Boundary terms in a cluster bound for the infinite-U Hubbard model on the martini lattice at n = 3/4

Spin-½ electrons move on an infinite two-dimensional lattice with sites A, B, C and D in each cell, and the operators c are projected so that no site is doubly occupied. Each cell's bonds, with the far end's cell offset in brackets, are of two types:
  α (spokes): A–B, C–A(1,0), D–A(0,1), with t = −1
  β (triangles): B–C, B–D, C–D, with t = −1.5
Each site has three bonds.

  H = −Σ_bonds t T_ij,

with T_ij = Σ_σ (c†_iσ c_jσ + h.c.) and n_i = n_i↑ + n_i↓. There are n = 3/4 electrons per site, or 3 per cell, and e is the ground-state energy per site.

Take the cluster B01 C01 D01 B10 C10 D10 A11 B11, with sites numbered 1 to 8 in that order. Sites are named by position, so B10 is site B of cell (1,0). Which equalities between the means of equivalent operators raise its lower bound on e most, once the weights of H's own terms are optimized?

Bounds are rounded outwards (lower ones down, upper ones up). Gaps and percentages come from the printed numbers.

Averaging a ground state over the lattice's symmetries keeps its energy and gives equivalent terms equal means. The equivalent sites are B ~ C ~ D. So if a cluster operator h has the same total coefficient, for each type of term, as one cell of H − μ Σ n_i, then 4e − 3μ = ⟨h⟩, which is at least the lowest level λ of h over all sectors of particle number and Sᶻ. Each bound has its own best μ, and a cluster's means refer to a mixture of the lowest states of h with the right density. The cluster has the bonds α 27 67 78, β 12 13 23 45 46 56. Equal weights give
  h = (T_27 + T_67 + T_78) + 0.75(T_12 + T_13 + T_23 + T_45 + T_46 + T_56) − μ[n_7 + (3/7)(n_1 + n_2 + n_3 + n_4 + n_5 + n_6 + n_8)],
and e ≥ −0.9041 at μ ≈ 1.58. The largest sector has 560 states. Some of the means that should agree are (uncertified)
  T_27 −0.386, T_78 −0.245;
  T_12 −0.605, T_13 −0.523, T_23 −0.605;
  n_1 0.738, n_2 0.624, n_3 0.738, n_8 0.904.
The optimized weights, at μ = 2.42, round to
  h = 2.46(T_27 + T_67)/2 + 0.54 T_78 + 4.48(T_12 + T_23 + T_46 + T_56)/4 + 0.02(T_13 + T_45)/2 − 2.42 n_7 − 2.54(n_1 + n_3 + n_4 + n_5)/4 − 4.68(n_2 + n_6)/2 − 0.04 n_8.
With 0, 1, 2, … electrons the lowest levels are about 0.00, −4.49, −7.78, −9.48, −10.20, −10.717, −10.716, −10.37, −9.68. The proved minimum gives e ≥ [−10.7170 + 2.42 × 3]/4 ≥ −0.8643. A separate certificate, not shown, has less rounded coefficients, and its own minimum over all particle numbers gives −0.8640.

Upper bounds come from trial states. Uncorrelated sites, filled at random, have energy 0. A Fermi sea with one fixed spin direction on each site (a net spin of 0.38 per site) gives e ≤ −0.8287. Separate strips holding 11/12 of the bonds, in matrix-product states of bond dimension 20, give e ≤ −0.8162. A gap is the distance from a lower bound to −0.8287, relative to the energy 0.8287 gained over the uncorrelated sites.

If operators F and G are equivalent in the lattice, a multiple of F − G may be added to h, and the best one forces ⟨F⟩ = ⟨G⟩. Below, operators are averaged over the permutations generated by (1 4)(2 6)(3 5). We write S_i for the spin at i and S_ij = ½ c†_i σ c_j + h.c. (σ being the Pauli matrices). For the five types of operator whose means disagree most, among simple ones on up to three orbitals, imposing just the most violated relation gives
  S_2·S_7 − S_7·S_8, with mean 0.356: e ≥ −0.8615;
  n_8 S_2·S_7 − n_2 S_7·S_8, with mean 0.290: e ≥ −0.8616;
  n_1 S_6·S_7 − n_3 S_7·S_8, with mean 0.238: e ≥ −0.8614;
  n_3 S_6·S_7 − n_1 S_7·S_8, with mean 0.238: e ≥ −0.8614;
  T_28 − T_26, with mean 0.221: e ≥ −0.8617.
Each step below makes such trials and keeps the best, reoptimizing all coefficients. An arrow is a translation, and ~ another symmetry.
step | F | G | their sites | ⟨F⟩, ⟨G⟩ before | both after | lower bound | its rise as a share of the starting gap
1 | n_1 S_6·S_7 | n_3 S_7·S_8 | B01 D10 A11 ~ D01 A11 B11 | −0.055, −0.293 | −0.133 | −0.8614 | 7.4%
2 | n_3 T_18 | n_1 T_36 | D01 B01 B11 ~ B01 D01 D10 | 0.142, 0.001 | 0.043 | −0.8604 | 2.8%
3 | S_7·S_26 | S_7·S_28 | A11 C01 D10 ~ A11 C01 B11 | −0.076, −0.147 | −0.113 | −0.8525 | 22%
4 | T_26 | T_28 | C01 D10 ~ C01 B11 | 0.135, 0.010 | 0.110 | −0.8503 | 6.2%
5 | n_2 S_1·S_3 | n_1 S_2·S_3 | C01 B01 D01 ~ B01 C01 D01 | 0.034, −0.026 | 0.013 | −0.8495 | 2.3%
6 | S_7·S_16 | S_7·S_38 | A11 B01 D10 ~ A11 D01 B11 | 0.005, −0.069 | −0.024 | −0.8482 | 3.7%
7 | S_3·S_8 | S_1·S_6 | D01 B11 ~ B01 D10 | 0.032, −0.186 | −0.045 | −0.8478 | 1.1%
8 | n_8 T_37 | n_2 T_47 | B11 D01 A11 ~ C01 B10 A11 | −0.020, −0.074 | −0.056 | −0.8476 | 0.6%
9 | S_7·S_25 | S_7·S_18 | A11 C01 C10 ~ A11 B01 B11 | −0.014, −0.049 | −0.017 | −0.8474 | 0.6%

At step 6 the largest mismatch, 0.107 between S_1·S_8 and S_2·S_5, would have gained 0.0002, against 0.0013 for the one kept.

Optimizing the weights of H's terms imposes 6 relations and gives −0.8640. Whole families add to that:
family | more relations | lower bound | share of that gap closed
+ S_k·S_ij | 28 | −0.8469 | 48%
+ n_k T_ij | 28 | −0.8476 | 46%
+ n_i n_j | 7 | −0.8533 | 30%
+ n_k n_i n_j | 8 | −0.8535 | 30%
+ n_k S_i·S_j | 28 | −0.8556 | 24%
+ S_i·S_j | 7 | −0.8575 | 18%
+ T_ij | 4 | −0.8607 | 9.3%
+ the families on up to two orbitals together | 18 | −0.8505 | 38%
+ the families on up to three orbitals together | 110 | −0.8401 | 68%
The single families' largest mismatches at the optimized weights are S_8·S_27 0.162 against S_2·S_67 0.036; n_7 T_28 0.229 against n_7 T_26 0.008; n_1 n_6 0.512 against n_3 n_8 0.497; n_1 n_3 n_6 0.308 against n_1 n_3 n_8 0.277; n_8 S_2·S_7 0.00006 against n_2 S_7·S_8 −0.290; S_2·S_7 −0.082 against S_7·S_8 −0.438; T_28 0.264 against T_26 0.043.
The last row took 79 s from a warm start, and the nine chosen relations reach 69% of its gain over their starting point.

The gap 0.0114 of the best bound splits among the terms of H by the difference of their uncertified means:
term | coefficient per site | mean in the bound | in the best trial state | part of the gap
T_ij on α bonds | 0.75 | −0.2512 | −0.2026 | 0.0365
T_ij on β bonds | 1.125 | −0.5792 | −0.6016 | −0.0252
These approximate parts add up to 0.0113.

Result: −0.8401 ≤ e ≤ −0.8287, a gap of 1.4%. The lower bound comes from adding the families on up to three orbitals together, by a separate certificate that is not shown.